Temple and Schur bounds for Mn₄ as a three-armed star

All 4 sites are Mn²⁺ (s = 5/2). H = Σ J Sᵢ·Sⱼ over 3 bonds (model values, cm⁻¹):
J = 3 on 1–4
J = 2 on 1–2, 1–3
Bound E(S), the lowest energy of total spin S, and find the ground state's spin.

Bounds are rounded outwards (lower ones down, upper ones up), and the squared elements w and the terms of Schur's sum are rounded up. Errors and differences come from the printed numbers.

With S(…) summing spins, H is H₀ = 2 S₁·S(2,3,4) plus V = S₁·S₄. If S(2,4) and S(2,3,4) have spins a and b, H₀ has Kambe's levels ε = −b(b+1) + S(S+1) − 8.75. Also S₁·S₄ ≥ −(5/2)×(5/2 + 1) = −8.75.

By Weyl, a sector's nth level is at least its nth ε − 8.75; ρ is this bound for n = 2. Its first Kambe state has ⟨H⟩ = η ≥ E, where each bond of V adds J × projection factors × the dot product of the groups it joins. V's squared elements w to other states follow from 6j symbols, and only nonzero ones are listed. Temple gives E ≥ η − Σw/(ρ − η) if η < ρ. The Schur complement gives E ≥ L if L < ρ and Σ w/(ε − 8.75 − L) ≤ η − L.

S = 5, 21 multiplets: (a, b) = (5, 15/2) at ε = −42.5, (4, 13/2) at −27.5, (5, 13/2) at −27.5, (3, 11/2) at −14.5, …
  η = −42.5 + 1×(1/3)×(−85/4) = −595/12, between −49.5834 and −49.5833, and ρ = −36.25.
  To (4, 13/2) at −27.5: w < 2.381
  To (5, 13/2) at −27.5: w < 0.7937
  Temple: E ≥ −49.5834 − 3.1747/13.3333 ≥ −49.822.
  Schur: L = −49.818 works, as 2.381/13.568 + 0.7937/13.568 ≤ 0.1755 + 0.0585 = 0.234 ≤ 0.2346.

S = 4, 24 multiplets: (a, b) = (4, 13/2) at ε = −37.5, (5, 13/2) at −37.5, (3, 11/2) at −24.5, (4, 11/2) at −24.5, …
  η = −37.5 + 1×(4/13)×(−75/4) = −1125/26, between −43.2693 and −43.2692. The lowest ε is degenerate, so Weyl's E ≥ −46.25 stands.

Diagonalization certifies −49.758985 ≤ E(5) ≤ −49.758984. Errors from that upper end, relative to η − E ≈ −49.5833 + 49.758984 = 0.175684, with Schur and Ritz keeping the lowest Kambe states exactly:
  Weyl: ≥ −51.25 (849%)
  Temple: ≥ −49.822 (36%)
  1 state: ≥ −49.818 (34%), ≤ −49.5833 (100%)
  3 states: ≥ −49.75976 (0.44%), ≤ −49.7560 (1.7%)
  6 states: ≥ −49.758992 (<0.01%), ≤ −49.758951 (0.019%)
Second-order perturbation theory, −49.5833 − 2.381/15 − 0.7937/15 ≈ −49.795, is too low by 21% of η − E.

For other spins Weyl gives E(3) ≥ −41.25 from (3, 11/2), E(6) ≥ −39.25 from (5, 15/2), E(2) ≥ −36.25 from (2, 9/2), and no less for the rest. So S = 5 is lowest, by between −46.25 + 49.758984 = 3.508984 and −43.2692 + 49.758985 = 6.489785 cm⁻¹.